The dipole moment μ_z of Cl₂BH from energy bounds alone

Cl₂BH is planar (yz), with B–H in that order along the twofold axis z. It has B–Cl = 1.75 Å, B–H = 1.20 Å and ∠ClBH = 120°. Ĥ is the Coulomb Hamiltonian of 10 electrons (30 more are frozen) in 7 orbitals: 6b₂² 2b₁² 2a₂² 9a₁² 7b₂² of Hartree–Fock (RHF) in cc-pVDZ, and the span of their 2 most occupied MP2 natural virtuals. Its rounded integrals define a finite-basis problem, not the continuum one. Energies are in mEh, with totals counted from E(RHF) = −944.354 Eh. The Fock levels are 6b₂ −577 (78% on Cl), 2b₁ −521 (86% on Cl), 2a₂ −473 (100% on Cl), 9a₁ −464 (79% on Cl), 7b₂ −462 (100% on Cl), 3b₁ 289 and 8b₂ 470. Percentages are uncertified weights of orbitals on sets of like atoms and, below, of vectors in excitations i → a of the RHF determinant (only the largest are listed).

ψ is the lowest of 59 ¹A₁ states (in C₂v), and A is the dipole moment μ_z, Σqz over all charges q, about the centre of nuclear charge (in D). Operators are projected on these states. Enclose ⟨A⟩ in ψ from the concavity of the lowest energy of Ĥ + λA, using a sharp floor under the second level and these trial states, found anew at each λ in fixed orbitals: Ritz vectors in the Hartree–Fock determinant's Krylov spaces. Bounds are rounded outwards. Widths are taken from the printed bounds; other table entries, intermediate steps and diagnostics use unrounded values.

As exceptions, the worked example's bounds on ⟨A⟩, its δ, each λ* and ratios quoted in the text come from the printed numbers. The Ritz bound U is rounded up, and Temple's L down.

Shell by shell, RHF gives −0.605 (frozen electrons) + 2×0.368 (6b₂) + 2×0.268 (2b₁) + 2×0.637 (2a₂) − 2×1.059 (9a₁) + 2×0.515 (7b₂) ≈ 0.85. A's spectrum lies between A₋ = −7.8 and A₊ = 6.3. With ψ as a trial state, the lowest ¹A₁ level of Ĥ + λ(A − 0.9) obeys E₀(λ) ≤ E₀(0) + λ(⟨A⟩ − 0.9). So ⟨A⟩ is enclosed by a Ritz bound U ≥ E₀(0) and Temple's L = E − σ²/(β − E) ≤ E₀(±λ), where E and σ are a trial state's mean energy and spread. β is the second level (at λ = 0, 90% 2b₁ → 3b₁) rounded down, and is proved by an untimed Cholesky factorization after lifting the lowest state. λ is in mEh per D.

Krylov 4 (4 functions) has U = −14.3925. At λ = 2, L = −14.65484 − 5.9966²/(544 + 14.65484) ≈ −14.7193, so ⟨A⟩ ≥ 0.9 + (−14.7193 + 14.3925)/2 ≈ 0.73. At λ = −2, L = −14.22931 − 4.8232²/(548 + 14.22931) ≈ −14.2707, so ⟨A⟩ ≤ 0.9 + (−14.3925 + 14.2707)/2 ≈ 0.84.
λ | E | σ | β | L | ⟨A⟩
−10 | −14.5495 | 5.44 | 554 | −14.6015 | ≤ 0.93
−5 | −14.1679 | 4.47 | 551 | −14.2033 | ≤ 0.87
−2 | −14.2293 | 4.82 | 548 | −14.2707 | ≤ 0.84
−1 | −14.2986 | 5.07 | 547 | −14.3445 | ≤ 0.86
−0.5 | −14.3425 | 5.22 | 547 | −14.3910 | ≤ 0.90
0 | −14.3925 | 5.36 | 546 | −14.4439 | –
0.5 | −14.4488 | 5.52 | 546 | −14.5032 | ≥ 0.67
1 | −14.5112 | 5.68 | 545 | −14.5689 | ≥ 0.72
2 | −14.6548 | 6.00 | 544 | −14.7193 | ≥ 0.73
5 | −15.2360 | 6.90 | 541 | −15.3217 | ≥ 0.71
10 | −16.7084 | 8.08 | 536 | −16.8265 | ≥ 0.65

Summed over excited states, the uncertified curvature −E₀″(0) is χ = 2×1.05²/561 (90% 2b₁ → 3b₁) + 2×0.754²/642 (98% 7b₂ → 8b₂) + 2×2.81²/844 (92% 6b₂ → 8b₂) + … ≈ 0.0250. If the uncertainty δ = U − L(0) = 0.0514 and χ stayed constant, ±λ would give a width of 2δ/λ + χλ, which is least, 0.10, at λ* = √(0.1028/0.0250) ≈ 2.0. Of the actual 0.11, rounding aside, about 49% comes from curvature, 27% from the errors of L and the rest from the error of U. Upper bounds E cannot replace L: doing so at λ = ±0.1 would claim [0.7925, 0.7949], and miss the true 0.7913.

For each trial space, trying round λ in a range set by λ*, the excitation gap and A's spread, and with the width in units of 0.0606, the distance from RHF's 0.8519 to the uncertified true 0.7913:
trial | dimension | ms each | δ | λ* | best λ tried | lower | upper | width
RHF | 1 | <0.1 | 40 | 57 | ±50 | −1.3 | 2.7 | 66
Krylov 2 | 2 | <0.1 | 1.2 | 9.8 | ±10 | 0.53 | 1.06 | 8.7
Krylov 4 | 4 | 0.1 | 0.051 | 2.0 | ±2 | 0.73 | 0.84 | 1.8
Krylov 6 | 6 | 0.2 | 0.0028 | 0.47 | ±0.5 | 0.779 | 0.804 | 0.41
Krylov 8 | 8 | 0.3 | 5.1×10⁻⁵ | 0.064 | ±0.05 | 0.7896 | 0.7930 | 0.056

From Krylov 4 to Krylov 8, δ shrinks 1000-fold and the width 32-fold. The RHF value, 0.85186, is first excluded by Krylov 4, and Krylov 8 proves that correlation in this space lowers ⟨A⟩ by 0.0588 to 0.0623 D. ⟨A⟩ is positive, as Krylov 2 is the first to prove. Of the uncertified shift, −0.0606, changes of occupation (chiefly 6b₂ −0.007, 2b₁ −0.006, 2a₂ −0.004, 3b₁ +0.011 and 8b₂ +0.009) supply −0.0172. The other −0.0434 is off-diagonal, A_pq times the density matrix, with its largest terms from 2b₁–3b₁ (2×1.35×(−0.0158) ≈ −0.043), 6b₂–8b₂ (2×1.92×(−0.00202) ≈ −0.0078) and 7b₂–8b₂ (2×0.616×0.00552 ≈ 0.0068).

Varying B–Cl, with new orbitals but λ kept near its best value above, Krylov 8 gives:
B–Cl | RHF value | β − U | δ | λ | lower | upper
1.50 Å | −0.114 | 587 | 3.5×10⁻⁵ | ±0.05 | −0.1618 | −0.1593
1.75 Å | 0.852 | 560 | 5.1×10⁻⁵ | ±0.05 | 0.7896 | 0.7930
2.00 Å | 1.859 | 567 | 4.8×10⁻⁵ | ±0.05 | 1.7888 | 1.7923

So ⟨A⟩ rises at each step from 1.50 Å to 2.00 Å, and it has opposite signs at 1.50 Å and 1.75 Å.